Charge transfer with three strictly correlated electrons on 8 sites of a simple cubic lattice

A finite lattice model has three electrons, at most one per site. The sites are A (0,0,0), B (0,1,0), C (1,1,0), D (0,0,1), E (5,0,0), F (5,1,0), G (6,1,0), H (5,0,1). The Coulomb pair energy 120/r is rounded to w = 120, 85, 69, 30, 29, 28, 24, 24, 23, 20, 20, 19 at squared distances r² = 1, 2, 3, 16, 17, 18, 25, 26, 27, 36, 37, 38. For 0 ≤ x ≤ 0.7 the mean occupations are ρ = A 0.7 − x, B 0.5, C 0.7 − x, D 0.7 − x, E 0.1 + x, F 0.1 + x, G x, H 0.2. A plan is a mixture of configurations (lists of occupied sites) with these means, and V(x) is the least mean repulsion of any plan.

The pair energies are
    B   C   D  E   F   G   H
A 120  85 120 24  24  20  24
B     120  85 24  24  20  23
C          69 29  30  24  28
D             24  23  19  24
E                120  85 120
F                    120  85
G                         69

Lower bounds. For a potential u on the sites, let c be the least of repulsion minus summed u over the 56 configurations. Averaging over a plan gives V(x) ≥ c + Σ u_i ρ_i(x), a line of slope u_E + u_F + u_G − u_A − u_C − u_D. Each u below is optimal at the stated x, and a configuration that attains c is in brackets.
1. At x = 0, u = (180, 180, 150, 145, 9, 8, 0, 8) has c = 168 − 369 = −201 (ABE) and Σuρ = 425.8 − 458x, so V ≥ 224.8 − 458x.
2. At x = 0.7, u = (2, 2, 11, 0, 163, 198, 159, 112) has c = 168 − 363 = −195 (AEF) and Σuρ = 68.6 + 507x, so V ≥ −126.4 + 507x.
3. Lines 1 and 2 cross at x ≈ 0.36, where u = (19, 19, 9, 3, 20, 20, 0, 3) has c = 138 − 48 = 90 (ACE) and Σuρ = 35.8 + 9x, so V ≥ 125.8 + 9x.
4. Lines 1 and 3 cross at x ≈ 0.21, where u = (37, 36, 24, 20, 9, 8, 0, 8) has c = 138 − 70 = 68 (ACE) and Σuρ = 78 − 64x, so V ≥ 146 − 64x.
5. Lines 2 and 3 cross at x ≈ 0.51, where u = (2, 2, 11, 0, 55, 90, 51, 19) has c = 168 − 147 = 21 (AEF) and Σuρ = 28.4 + 183x, so V ≥ 49.4 + 183x.
6. Lines 3 and 4 cross at x ≈ 0.28, where u = (27, 26, 16, 10, 16, 17, 7, 0) has c = 138 − 59 = 79 (ACE) and Σuρ = 53.4 − 13x, so V ≥ 132.4 − 13x.
7. Lines 3 and 5 cross at x ≈ 0.44, where u = (19, 19, 9, 3, 39, 39, 0, 3) has c = 138 − 67 = 71 (ACE) and Σuρ = 39.6 + 47x, so V ≥ 110.6 + 47x.
8. Lines 2 and 5 cross at x ≈ 0.54, where u = (2, 2, 11, 0, 148, 183, 144, 112) has c = 168 − 333 = −165 (AEF) and Σuρ = 65.6 + 462x, so V ≥ −99.4 + 462x.

Upper bounds. At both ends, and wherever the highest line changes, a plan attains it:
x = 0: 0.4 ACD + 0.2 ABH + 0.2 BCD + 0.1 ACE + 0.1 BDF costs 0.4·274 + 0.2·167 + 0.2·274 + 0.1·138 + 0.1·132 = 224.8.
Lines 1 and 4, x = 78.8/394 = 0.2: 0.3 BDF + 0.2 ACG + 0.2 ACH + 0.2 BDE + 0.1 ACE costs 0.3·132 + 0.2·129 + 0.2·137 + 0.2·133 + 0.1·138 = 133.2.
Lines 4 and 6, x = 13.6/51 = 4/15: 11/30 ACE + 11/30 BDF + 2/15 BGH + 1/15 AGH + 1/15 CDG costs (11/30)·138 + (11/30)·132 + (2/15)·112 + (1/15)·113 + (1/15)·112 = 1934/15.
Lines 6 and 3, x = 6.6/22 = 0.3: 0.3 ACE + 0.3 BDF + 0.2 BGH + 0.1 AEG + 0.1 CDF costs 0.3·138 + 0.3·132 + 0.2·112 + 0.1·129 + 0.1·122 = 128.5.
Lines 3 and 7, x = 15.2/38 = 0.4: 0.2 AEG + 0.2 BEG + 0.2 BFH + 0.2 CDF + 0.1 ACE + 0.1 BDF costs 0.2·129 + 0.2·129 + 0.2·132 + 0.2·122 + 0.1·138 + 0.1·132 = 129.4.
Lines 7 and 5, x = 61.2/136 = 0.45: 0.25 AEG + 0.25 CDF + 0.2 BEG + 0.2 BFH + 0.1 BEF costs 0.25·129 + 0.25·122 + 0.2·129 + 0.2·132 + 0.1·168 = 131.75.
Lines 5 and 8, x = 148.8/279 = 8/15: 4/15 BEF + 0.2 BFH + 1/6 AEG + 1/6 CEG + 1/6 DFG + 1/30 BEG costs (4/15)·168 + 0.2·132 + (1/6)·129 + (1/6)·138 + (1/6)·162 + (1/30)·129 = 147.
Lines 8 and 2, x = 27/45 = 0.6: 0.4 BEF + 0.2 FGH + 0.1 AEG + 0.1 BEG + 0.1 CEG + 0.1 DFG costs 0.4·168 + 0.2·274 + 0.1·129 + 0.1·129 + 0.1·138 + 0.1·162 = 177.8.
x = 0.7: 0.3 BEF + 0.3 EFG + 0.2 BEG + 0.2 FGH costs 0.3·168 + 0.3·325 + 0.2·129 + 0.2·274 = 228.5.
Mixing neighbouring plans attains it in between, so V is exact throughout. Its greatest sag below its end-to-end chord is 97.89, and relative to that the largest gap was 72% with 2 lines, 12% with 3 or 4 and 2.6% with 5 to 7.

At a kink two potentials are optimal, so their difference stops a combination of counts n from fluctuating:
x | slope | in every optimal plan
0.2 | −458 → −64 | 144n(B) + 143n(A) + 126n(C) + 125n(D) = 269, and also n(AB) = 1
4/15 | −64 → −13 | 19n(F) + 17n(EG) + 2n(CH) = 19, and also n(EFG) = 1
0.3 | −13 → 9 | 11n(E) + 10n(FH) − n(A) = 10, and also n(ADH) = 1
0.4 | 9 → 47 | n(EF) = 1
0.45 | 47 → 183 | 68n(FG) + 33n(EH) + 19n(C) + 14n(D) = 101, and also n(FG) = 1
8/15 | 183 → 462 | n(EFGH) = 2
0.6 | 462 → 507 | n(EFG) = 2
For any bias b between −458 and −64, V(x) − bx is least at x = 0.2.